Beyond T2 with three-electron density matrices: H₂CNCN with C1–N1 at 1.5 Å, (6e, 6o)

The model geometry is planar Cs, with these bond lengths in Å: C1–N1 1.23; C2–N1 1.30; C2–N2 1.15; C1–H1 1.08; C1–H2 1.09. Angles: N1–C2–N2 180°, C2–N1–C1 135°, H1–C1–N1 119°, H2–C1–N1 124°. Dihedral: C2–N1–C1–H1 180°. From there C1–N1 is set to 1.5 Å, the pieces moving rigidly. H is the Coulomb Hamiltonian of 6 electrons in the 6 natural orbitals of a ¹A′ CASSCF/cc-pVDZ solution, with 11 inner orbitals (10 a′, 1 a″) kept full. This finite model is defined by its integrals in double precision, and its lower bounds say nothing about the continuum.

Orbitals (Cs labels; main atomic weights):
1 (a′): σ(C1–H1); H1 1s 42%, C1 2p 36%
2 (a′): σ(C1–N1); N1 2p 47%, C1 2p 33%
3 (a″): π(C1–N1); N1 2p 53%, C1 2p 42%
4 (a″): π*(C1–N1); C1 2p 57%, N1 2p 39%
5 (a′): σ*(C1–N1); C1 2p 32%, N1 2p 24%, C1 2s 23%
6 (a′): σ*(C1–H1); H1 1s 54%, C1 2p 30%

The determinant Φ with occupations |222000⟩ lies at −185.6878 hartree. E is H's lowest singlet eigenvalue, in millihartree (mEh) from there, and −E will be called the correlation energy. How much of the gap that the two-electron conditions leave do the four three-electron conditions close, and which of them matter?

Energy bounds are rounded outwards (lower ones down, upper ones up). The gaps and percentages that follow come from the printed numbers.

⟨H⟩ is linear in the one- and two-electron density matrices (the moments), so its minimum under conditions that every state obeys is a lower bound, here certified in interval arithmetic. The minimizing moments are called the optimum. With annihilators a, occupations n = a†a and their total N, ⟨B†B⟩ ≥ 0 for any linear combination B of monomials aa (D), a†a† (Q) or a†a (G). For aaa (T1) or a†aa (T2), the three-electron terms cancel in ⟨B†B + BB†⟩ ≥ 0. The moments are spin-invariant, and obey the sum rules ⟨X(N − 6)⟩ = ⟨XS_z⟩ = 0 for X = 1 or a†a.

Full CI (95 ¹A′ functions) gives a state Ψ with the leading weights |222000⟩ 0.907, |220200⟩ 0.055, |211110⟩ 0.016, |202020⟩ 0.0070, |022002⟩ 0.0060, |121101⟩ 0.0015. Ψ proves E ≤ −108.8204 and is numerically exact, so a lower bound's gap to that is its own slack. With two-electron moments alone:
conditions | E ≥ | gap | gap over −E | seconds
DQG | −116.13 | 7.3096 | 6.7% | 0.1
DQG+T1 | −110.804 | 1.9836 | 1.8% | 0.2
DQG+T1+T2 | −109.218 | 0.3976 | 0.37% | 0.7

T1 and T2 each ask only that a sum of two squares be positive. With three-electron moments as further unknowns, each square can be held positive alone: ⟨B†B⟩ ≥ 0 for B of type aaa (D3) and a†a†a† (Q3), which add up to T1, and a†aa (E3) and a†a†a (F3), which add up to T2. The sum rules, now also with X = a†a†aa, tie the 20 electron triples to the 15 pairs. The unknowns grow from 204 to 1,579, and the new conditions are matrices of these sizes, by spatial symmetry.
operators | a′ | a″
D3, Q3, spin 1/2 | 36 | 34
D3, Q3, spin 3/2 | 8 | 12
E3, F3, spin 1/2 | 112 | 104
E3, F3, spin 3/2 | 44 | 46

Each line below adds some of them to DQG+T1+T2. An eigenvalue is the least value of a condition's mean square over B with coefficients of norm 1, and the last column has those below −10⁻⁵ of the conditions left out, at the optimum found. That optimum is uncertified. Its three-electron moments do not enter ⟨H⟩ and need not be unique, so one violated inequality can sometimes be mended at no cost, even where the whole condition cannot.
added | E ≥ | gap over −E | share of the DQG+T1+T2 gap closed | seconds | eigenvalues
D3 and Q3 | −109.218 | 0.37% | 0% | 4.8 | E3 −0.0023, F3 −0.0023
E3 | −108.8467 | 0.024% | 93% | 5.6 | Q3 −0.00023, F3 −0.00033
F3 | −108.8445 | 0.022% | 94% | 8.3 | D3 −0.00019, Q3 −0.00001, E3 −0.00028
E3 and F3 | −108.8255 | 0.0047% | 99% | 9.9 | –
all four | −108.8253 | 0.0045% | 99% | 7.3 | –

With D3 and Q3, the optimum violates F3, for example on orbitals 1 [σ(C1–H1)], 3 [π(C1–N1)] and 6 [σ*(C1–H1)]. Take B₁ = a†₃↑a†₆↑a₁↓ and B₂ = a†₁↑a†₃↑a₆↓.
rounded mean of | Ψ | optimum
B₁†B₁ = n₁↓(1−n₃↑)(1−n₆↑) = n₁↓ − n₁↓n₃↑ − n₁↓n₆↑ + n₁↓n₃↑n₆↑ | 0.06566 | 0.06562
B₂†B₂ = (1−n₁↑)(1−n₃↑)n₆↓ | 0.00053 | 0.00039
B₁†B₂ = (1−n₃↑)a†₁↑a†₁↓a₆↓a₆↑ | −0.00558 | −0.00559
In the last column the cross term's size exceeds the Cauchy–Schwarz limit √(0.06562×0.00039) = 0.00506. For B = B₁ + 10B₂, ⟨B†B⟩ = 0.06562 + 100×0.00039 − 20×0.00559 = −0.00718, against 0.00706 in Ψ. T2 lets this pass, because the optimum's ⟨BB†⟩ is about 91, which makes up for it. Imposing this 2×2 block alone gains next to nothing.

The optima can be compared with Ψ. In this selection, n with no arrow counts both spins, and S is an orbital's spin.
rounded mean of | Ψ | all four | DQG+T1+T2 | DQG
n₁ | 1.981 | 1.981 | 1.981 | 1.977
n₂ | 1.964 | 1.964 | 1.963 | 1.960
n₃ | 1.865 | 1.865 | 1.865 | 1.852
n₄ | 0.135 | 0.135 | 0.135 | 0.147
n₅ | 0.037 | 0.037 | 0.038 | 0.042
n₆ | 0.018 | 0.018 | 0.018 | 0.021
a†₄↑a†₄↓a₃↓a₃↑ | −0.229 | −0.229 | −0.229 | −0.240
a†₅↑a†₅↓a₂↓a₂↑ | −0.089 | −0.089 | −0.091 | −0.098
a†₆↑a†₆↓a₁↓a₁↑ | −0.081 | −0.081 | −0.081 | −0.088
S₂·S₅ | −0.009 | −0.009 | −0.009 | −0.010
S₃·S₄ | −0.009 | −0.009 | −0.009 | −0.006

So −108.8253 ≤ E ≤ −108.8204. The three-electron conditions divide the gap by about 0.3976/0.0049 = 81, for 10 times the run time.